Jaynes–Cummings–Hubbard model on the comb at filling 2

Each site of the infinite comb (a backbone of A sites, each with one B site hanging from it) holds any number of photons a, and one two-level atom with lowering operator σ, so that n = a†a + σ†σ counts excitations. An A site (1/2 of all) has 2 backbone bonds and 1 tooth bond, and a B site has 1 tooth bond.
H = −Σ_backbone K_ij − Σ_tooth K_ij + Σ u_i, with K_ij = a_i†a_j + h.c. and u = −100σ†σ − 100(a†σ + σ†a).
Bound e, the lowest energy per site at mean density ⟨n⟩ = 2.

Bounds and percentage ranges are rounded outwards (lower ends down, upper ends up), and the tail's coefficients down. Gaps and other percentages come from the printed numbers.

Anderson's bound writes H as a sum of overlapping cluster Hamiltonians h, each at least its lowest level. A chemical potential handles the density: replacing u by v = u + 35n shifts e by 70. Each h conserves N = Σ n, so small N can be diagonalized (levels at or near the minimum are rounded down, to certified floors). For the tail of large N, h is bounded by a sum of one-site floors, since ±K_ij ≤ n_i + n_j, and a tangent to the lower polariton, −50 − √(2500 + 10000n), gives u ≥ −17161/106 − (1250/53)n.
A backbone bond has h = −K₁₂ + (1/3)(v₁ + v₂). For N = 0…7 the lowest levels are 0, −42.547, −84.553, −86.88, −88.1139, −88.023, −87.037, −85.334. For whole n the floor is (446/159)n − 53.966 ≥ 2.8n − 53.966 on each end, so h ≥ 2.8N − 107.932, which is at least −85.532 from N = 8 on.
A tooth bond, from A to B, has h = −K₁₂ + (1/3)v₁ + v₂. For N = 0…7 the lowest levels are 0, −126.806, −169.083, −172.867, −174.2858, −173.473, −171.392, −168.398, and none is below −164.688 from there to N = 14. For whole n the floor is (446/159)n − 53.966 ≥ 2.8n − 53.966 on A and (552/53)n − 161.9 ≥ 2.8n − 161.9 on B, so h ≥ 2.8N − 215.866, which is at least −173.866 from N = 15 on.
So e ≥ −70 + 1/2 × (−88.1139) + 1/2 × (−174.2858) ≥ −201.200.

Trial states bound e from above. The best Gutzwiller product of one-site states that was found has probabilities P(0), P(1), … ≈ <0.001, 0.157, 0.655, 0.175, 0.013, <0.001, … with |⟨a⟩| = 0.97 and |⟨σ⟩| = 0.32 on A, and <0.001, 0.097, 0.850, 0.052, 0.001, <0.001, … with |⟨a⟩| = 0.65 and |⟨σ⟩| = 0.22 on B. From its unrounded amplitudes, on-site energy −198.958 and hopping −1.572 give e ≤ −200.530. Products of clusters of 2 sites, holding all the tooth bonds, give −200.629. Matrix-product states of bond dimension 2, 4, 8 and 12 give −200.683, −200.736, −200.737 and −200.737.

In the table, a cluster's bonds first have equal weights within a class, each with its share of its ends. Then each u, n and bond gets its own weight. The chemical potential is optimized for every entry. Sectors up to the listed N (lower for a row's smaller clusters) are certified one by one, on symmetric states, which hold the lowest level by Perron–Frobenius. A star is all the bonds at one site. An asterisk means that the tail's floor is reached, so a higher N could do better. Gaps from the reweighted bounds to −200.737 are relative to T = 1.57, the size of the hopping energy in the matrix-product state.
clusters | sites | N ≤ | states in the largest sector | e ≥ (equal) | e ≥ (reweighted) | gap | seconds
bonds | 2, 2 | 18 | 72 | −201.199 | −201.167* | 27% | 0.3
pairs of adjacent bonds of one class + tooth bonds | 3, 2 | 49 | 4852 | −201.101 | −201.036* | 19% | 6
stars | 4 | 38 | 74709 | −201.060* | −200.897* | 10% | 99
sections 2 sites long | 4 | 30 | 36110 | −200.969 | −200.969 | 15% | 11

For the stars, leaving the weights of n or of u unoptimized gives −200.904 or −200.901. With all weights free, also making equivalent sites agree on every P(n) up to n = 5 gives −200.876. Thus −200.876 ≤ e ≤ −200.737, and the Gutzwiller bound is too high by 13% to 23% of T.

With the hopping scaled by s, using reweighted bonds:
s | e ≥ | Gutzwiller e ≤
1/4 | −200.092 (limited by the tail) | −199.999
1/2 | −200.345 | −200.003
3/4 | −200.714 (limited by the tail) | −200.188
5/4 | −201.656 | −200.961
3/2 | −202.193 (limited by the tail) | −201.449
2 | −203.363 (limited by the tail) | −202.541
As e is concave in s, the true hopping energy at s = 1 is at least (−203.363 + 200.737)/1 = −2.626 and at most (−200.737 + 200.092)/0.75 = −0.86.